Lower bounds from spin-reflection positivity for a C₁₃H₁₃ radical with one hexagon in the Pariser–Parr–Pople model

The molecule is C₁₃H₁₃, with the SMILES [CH2]c1ccc(C=C)c(C=C)c1C=C. Its 13 carbons, numbered in that order, have one π orbital each, and the 13 bonds are 1–2–…–7, 8–9–10, 11–12–13, 2–11, 5–8 and 8–11. The Hamiltonian is H = −t Σ hᵢⱼ + U Σ nᵢ↑nᵢ↓ + Σ Vᵢⱼ(nᵢ − 1)(nⱼ − 1), where hᵢⱼ = Σσ (c†ᵢσ cⱼσ + h.c.) hops along a bond. Here t = 2.4 eV and U = 8 eV. The geometry is idealized as flat, with bonds of 1.4 Å, regular rings, radial bonds from the rings and 120° angles in the chains; 8–5–6–7, 11–8–9–10 and 8–11–12–13 are trans. The last sum has each pair of atoms once. At r Å apart, Vᵢⱼ is the screened form U/(2√(1 + 0.6117r²)) rounded to 0.01 eV, which at the shortest distances gives 2.70 eV at 1.40 Å, 1.87 eV at 2.42 Å and 1.66 eV at 2.80 Å.

E(M) is the lowest energy of this finite lattice model with 13 π electrons and Sᶻ = M, that is, with total spin at least M. We certify these energies and the spin gap.

Bounds are rounded outwards (lower ones down, upper ones up), unless marked ≈. Differences and percentages come from the printed numbers.

Atoms 1, 3, 5, 7, 9, 11 and 13 form one sublattice, against six in the other, and we start from half the difference, M = 1/2. Exchange particles and holes for the down spins, with a sign on one sublattice. A state becomes a 1716×1716 matrix W, indexed by the occupations a of seven up electrons and b of seven down holes. H acts as L(W) = TW + WT + D∘W, where T is the spinless hopping, ∘ multiplies entries, and D(a, b) = ½Σᵢⱼ Vᵢⱼ(aᵢ − bᵢ)(aⱼ − bⱼ) with Vᵢᵢ = 8 eV. Moving one electron from atom 1 to 2 costs D = 8 − 2.7 = 5.3 eV. The matrix V has no eigenvalue below 4.56 eV, so the cross term −a·Vb is minus a Gram matrix.

Replacing a Hermitian W by |W| can't raise that term and changes no other, so some lowest state has W₀ ⪰ 0 (Lieb). If W ≻ 0 and L(W) ⪰ eW, then E(1/2) tr(W₀W) = tr(W₀L(W)) ≥ e tr(W₀W). This matrix form of Barta's bound needs only 1716×1716 factorizations for 2,944,656 amplitudes. The Hückel levels are ±5.686, ±4.057, ±3.578, ±2.816, ±1.930, ±1.278 and 0 eV. W = 1 has L(W) = 2T, so the lowest seven give e ≈ 2×(−19.345) = −38.690 eV. The best determinant found gives −22.10572 eV and a converged Lanczos vector −24.53684 eV. Errors below are measured from the latter, as shares of the correlation energy between the two, 2.43112 eV.

The matrix exp(−βT) is a projected spin-density-wave state, and multiplying its entries by exp(−gD), a Jastrow factor, keeps it positive (β and g are in 1/eV). With tr W² = 1 and δ = 10⁻⁷ added to the diagonal, the largest e and the Rayleigh quotient bracket E(1/2) (a dash is below −100):

β | g = 0 | g = 0.05 | g = 0.07
0.4 | [–, −22.5] | [−25.9, −22.7] | [−26.3, −22.3]
0.7 | [–, −22.1] | [−47, −23.90] | [−30.8, −24.05]
2 | [–, −21.2] | [–, −23.61] | [−86, −24.02]

The best lower bound here, at β = 0.4 and g = 0.05, errs by 56%, and the best upper bound, at β = 0.7 and g = 0.07, by 20%. Lanczos vectors grown from W = 1 needn't be positive, so δ is tuned for their lower bounds.

steps | least eigenvalue of W | δ | E(1/2) ≥ | error | E(1/2) ≤ | error
8 | −0.01 | 0.1 | −27.07 | 104% | −23.552 | 41%
16 | −0.006 | 0.1 | −32.57 | 330% | −24.510 | 1.1%
32 | −2×10⁻⁵ | 10⁻⁴ | −25.08 | 22% | −24.53683 | 0.00041%

After 106 Lanczos steps, W's eigenvalues begin 0.851, 0.236, 0.210, 0.202 and 0.155, and four of the 1716 are below 10⁻⁷. With δ = 10⁻⁹ it proves −24.53685 ≤ E(1/2) ≤ −24.53684 eV, in 34 s. Other sectors go the same way.

M | size of W | free electrons | E(M) ≥ | E(M) ≤ | E(M) − E(M − 1)
1/2 | 1716 | −38.690 | −24.5369 | −24.5368 | –
3/2 | 1287 | −36.134 | −22.7924 | −22.7923 | [1.7444, 1.7446]
5/2 | 715 | −32.274 | −20.2803 | −20.2802 | [2.5120, 2.5122]
7/2 | 286 | −26.642 | −16.7617 | −16.7616 | [3.5185, 3.5187]
9/2 | 78 | −19.486 | −12.3868 | −12.3867 | [4.3748, 4.3750]
11/2 | 13 | −11.372 | −7.0613 | −7.0612 | [5.3254, 5.3256]
13/2 | 1 | 0.000 | 0.0000 | 0.0000 | [7.0612, 7.0613]

So the ground state is a doublet, and the lowest state of higher spin is 1.7444 to 1.7446 eV above it, against 2.556 eV for free electrons.